A moment hierarchy for spins 3/2 on a tube of 3 stacked pentagons

All 15 sites have spin s = 3/2. H = Σ J Sᵢ·Sⱼ over 25 bonds:
J = 2 on 1–6, 2–7, 3–8, 4–9, 5–10, 6–11, 7–12, 8–13, 9–14, 10–15
J = 1 on 1–2, 1–5, 2–3, 3–4, 4–5, 6–7, 6–10, 7–8, 8–9, 9–10, 11–12, 11–15, 12–13, 13–14, 14–15
It has 1.1×10⁹ states and 20 site symmetries. Enclose its ground-state energy E₀.

Bounds are rounded outwards (lower ones down, upper ones up). Gaps and percentages come from the printed bounds.

Luttinger–Tisza. As a matrix, J + diag(μ) ⪰ 0 for μ = 3.62 on {1…5,11…15} and 5.62 on {6…10}. Then H + ½Σ μSᵢ² is a sum of squares, and E₀ ≥ −½Σ μ s(s+1) = −½(10×3.62×3.75 + 5×5.62×3.75) ≥ −120.563. With s² instead, unentangled states have ⟨H⟩ ≥ −72.338.

Or split H into solvable pieces and their symmetry images, and add up the minima. S(A) sums the spins on the sites A:
  0.5 S₆·S(1,7,10,11) ≥ −0.5×(3/2)×(6 + 1) = −5.25; likewise S₇·S(2,6,8,12), S₈·S(3,7,9,13), S₉·S(4,8,10,14) and S₁₀·S(5,6,9,15)
  0.5 S₁·S(2,5,6) ≥ −0.5×(3/2)×(9/2 + 1) = −4.125 [10 images]
  S₆·S(1,11) ≥ −(3/2)×(3 + 1) = −6; likewise S₇·S(2,12), S₈·S(3,13), S₉·S(4,14) and S₁₀·S(5,15)
Pairs in several pieces get their full J: 2×0.5 = 1 on 1–2, 6–7; 1 + 2×0.5 = 2 on 1–6 (and pairs equivalent by symmetry). So E₀ ≥ −5×5.25 − 10×4.125 − 5×6 = −97.5. Luttinger–Tisza's optimum would make 0.5 S₆·S(1,7,10,11) ≈ −6.8, below its minimum.

Matrix-product states of spin 1/2 keeping 10, 30, 100 and 300 multiplets (19 s) certify E₀ ≤ −85.238, −86.197, −86.309 and −86.311. From below, minimize ⟨H⟩ over moments that obey ⟨O†O⟩ ≥ 0 for O in a growing span of operators, and two commutator conditions that any ground state meets. Quadratics are Sᵢ·Sⱼ, Sᵢ×Sⱼ and the symmetric traceless tensors SᵢᵃSⱼᵇ (also with i = j). Gaps are relative to the best trial energy, −86.311:
  the identity and the 15 spins, which is Luttinger–Tisza with the best μ (10 moments, <0.1 s): E₀ ≥ −120.508, gap 40%
  + quadratics on the 25 bonds (96 moments, <0.1 s): E₀ ≥ −88.734, gap 2.8%
  + quadratics on 65 pairs within distance 2 (286 moments, 0.3 s): E₀ ≥ −88.133, gap 2.1%
  + quadratics on all 105 pairs (339 moments, 0.6 s): E₀ ≥ −87.633, gap 1.5%
  + ⟨[H, Sᵢ·Sⱼ×Sₖ]⟩ = 0 (339 moments, 0.5 s): E₀ ≥ −87.584, gap 1.5%
  + ⟨[O†, [H, O]]⟩ ≥ 0 (339 moments, 2 s): E₀ ≥ −87.423, gap 1.3%
  + Sᵢ(Sⱼ·Sₖ) and Sᵢ·Sⱼ×Sₖ on connected sites (1641 moments, 7 s): E₀ ≥ −86.863, gap 0.64%
So −5.7909 ≤ E₀/15 ≤ −5.7540. Entanglement gains at least −72.338 + 86.311 = 13.973, and the enclosure's width, 0.552, is 4.0% of that.

The quadratics gain 32.875 in reaching −87.633. That bound falls to −90.301 (8% of the gain lost) without Sᵢ·Sⱼ, falls to −106.394 (57% of the gain lost) without Sᵢ×Sⱼ and falls to −87.645 (under 1% of the gain lost) without the tensors.

Uncertified mean ⟨Sᵢ·Sⱼ⟩ in the last relaxation (trial state in brackets), for 95 of the 105 pairs:
  distance 1: −2.13 (−2.09) on 10 pairs like 1–2, −2.83 (−2.82) on 10 pairs like 1–6, −1.80 (−1.79) on 5 pairs like 6–7
  distance 2: 0.64 (0.63) on 10 pairs like 1–3, 1.70 (1.69) on 20 pairs like 1–7, 2.15 (2.15) on 5 pairs like 1–11, 0.58 (0.57) on 5 pairs like 6–8
  distance 3: −0.61 (−0.60) on 20 pairs like 1–8
  distance 4: 0.60 (0.60) on 10 pairs like 1–13
The pieces' gap of 13% arises as the trial state's unrounded correlations give 0.5 S₆·S(1,7,10,11) ≈ −4.61 against −5.25, 0.5 S₁·S(2,5,6) ≈ −3.50 against −4.125 and S₆·S(1,11) ≈ −5.65 against −6.

With ⟨H⟩ at most the trial energy, quadratics and commutators certify that in any ground state ⟨Sᵢ·Sⱼ⟩, averaged over the 5 pairs like 6–7, is in [−1.96, −1.58], out of [−3.75, 2.25]. Likewise S(S+1) ≤ 4.5, so the total spin is at most 3/2.